Two-mode Rabi model: which of two sectors lies lower

A doublet (σz = ±1, σ₊ = σ₋† = |↑⟩⟨↓|) couples to untruncated oscillators a and b. In units of a's quantum,
H = a†a + b†b + 1.5σz + 0.1(ab + a†b†)(σ₊ + σ₋).
E₁ is the lowest energy among the states that H connects to |0,0,↓⟩ (no quanta in a, none in b), and E₂ the same for |0,1,↓⟩. Enclose E₂ − E₁.

Bounds are rounded outwards (lower ones down, upper ones up), and pivots are rounded down. Gaps come from the printed numbers.

First sector. abσ₊ annihilates |0,0,↓⟩, and a†b†σ₊ and a†b†σ₋ alternately generate |0,0,↓⟩, |1,1,↑⟩, |2,2,↓⟩, |3,3,↑⟩, |4,4,↓⟩, …. In this chain d(n) = ⟨n|H|n⟩ and β(n) = ⟨n−1|H|n⟩², counting sites from 0.
|2j,2j,↓⟩: d(2j) = 2j + 2j − 1.5 = 4j − 1.5, β(2j) = 0.01(2j)².
|2j+1,2j+1,↑⟩: d(2j+1) = (2j+1) + (2j+1) + 1.5 = 4j + 3.5, β(2j+1) = 0.01(2j+1)².
Thus d = −1.5, 3.5, 2.5, 7.5, 6.5, 11.5, 10.5, 15.5, … and β = 0, 0.01, 0.04, 0.09, 0.16, 0.25, 0.36, 0.49, ….

Second sector. abσ₊ annihilates |0,1,↓⟩, and a†b†σ₊ and a†b†σ₋ alternately generate |0,1,↓⟩, |1,2,↑⟩, |2,3,↓⟩, |3,4,↑⟩, |4,5,↓⟩, ….
|2j,2j+1,↓⟩: d(2j) = 2j + (2j+1) − 1.5 = 4j − 0.5, β(2j) = 0.01(2j+1)(2j).
|2j+1,2j+2,↑⟩: d(2j+1) = (2j+1) + (2j+2) + 1.5 = 4j + 4.5, β(2j+1) = 0.01(2j+2)(2j+1).
Thus d = −0.5, 4.5, 3.5, 8.5, 7.5, 12.5, 11.5, 16.5, … and β = 0, 0.02, 0.06, 0.12, 0.2, 0.3, 0.42, 0.56, ….

In the first sector, ψ = (50, −1) has Σψ² = 2501 and Σdψ² = −3750 + 3.5 = −3746.5, and the links subtract 2(50√0.01) ≥ 10, so ⟨H⟩ ≤ (−3746.5 − 10)/2501 ≤ −1.501. For any weight q > 0, a link can lower the energy by at most qψ(n)² + (β/q)ψ(n−1)², by a completed square. So H ≥ diag R, with R(n) = d(n) − q(n) − β(n+1)/q(n+1) and q(0) = 0. In the second sector, q(2j) = 1.25(2j+1) and q(2j+1) = 1.25(2j+2) give, for n ≥ 1,
R(2j) = 4j − 0.5 − 1.25(2j+1) − 0.008(2j+1) = 1.484j − 1.758,
R(2j+1) = 4j + 4.5 − 1.25(2j+2) − 0.008(2j+2) = 1.484j + 1.984.
Beyond site 3, R(n) ≥ R(4) = 1.21 ≥ x = −0.506, so there the pivots of H − x, eliminated inwards by p(n) = d(n) − x − β(n+1)/p(n+1), are at least q(n). From q(4) = 6.25, rounding down:
p(3): 9.006 − 0.2/6.25 → 8.974
p(2): 4.006 − 0.12/8.974 → 3.992
p(1): 5.006 − 0.06/3.992 → 4.99
p(0): 0.006 − 0.02/4.99 → 0.001
All are positive, so E₂ ≥ −0.506 > −1.501 ≥ E₁.

Conversely, for E₂, ψ = (50, −1) has Σψ² = 2501 and Σdψ² = −1250 + 4.5 = −1245.5, and the links subtract 2(50√0.02) ≥ 14.1, so ⟨H⟩ ≤ (−1245.5 − 14.1)/2501 ≤ −0.503. For E₁, q(2j) = 1.6(2j) and q(2j+1) = 1.6(2j+1) give
R(2j) = 4j − 1.5 − 1.6(2j) − 0.00625(2j+1) = 0.7875j − 1.50625,
R(2j+1) = 4j + 3.5 − 1.6(2j+1) − 0.00625(2j+2) = 0.7875j + 1.8875.
Beyond site 3, R(n) ≥ R(4) = 0.06875 ≥ x = −1.504, and from q(4) = 6.4:
p(3): 9.004 − 0.16/6.4 → 8.979
p(2): 4.004 − 0.09/8.979 → 3.993
p(1): 5.004 − 0.04/3.993 → 4.993
p(0): 0.004 − 0.01/4.993 → 0.001
Hence 0.995 ≤ E₂ − E₁ ≤ −0.503 + 1.504 = 1.001.

With more digits, and the two gaps' sum relative to the splitting of about 0.998:
last site kept | E₁ | E₂ | both gaps/splitting | decided | time
1 | [−1.5020043, −1.5019992] | [−0.504010, −0.503996] | 1.9e-5 | yes | 9 ms
2 | [−1.502003221, −1.502003201] | [−0.504008873, −0.504008800] | 9.3e-8 | yes | 7 ms
3 | [−1.5020032120, −1.5020032118] | [−0.5040088406, −0.5040088404] | 4.0e-10 | yes | 8 ms
So 0.9979943712 ≤ E₂ − E₁ ≤ 0.9979943716 from the last row, against 1 without the coupling. The last row's upper states have ⟨a†a⟩ ≈ 4.03e-4, ⟨b†b⟩ ≈ 4.03e-4 and ⟨σz⟩ ≈ −0.999, against ⟨a†a⟩ ≈ 8.09e-4, ⟨b†b⟩ ≈ 1.00 and ⟨σz⟩ ≈ −0.998 (uncertified).

With the couplings scaled by λ:
λ | E₂ − E₁
0.25 | [0.9998, 0.9999]
0.5 | [0.9994, 0.9995]
0.75 | [0.9988, 0.9989]
1 | [0.9979, 0.9980]
1.25 | [0.9968, 0.9969]
1.5 | [0.9954, 0.9955]
2 | [0.9919, 0.9920]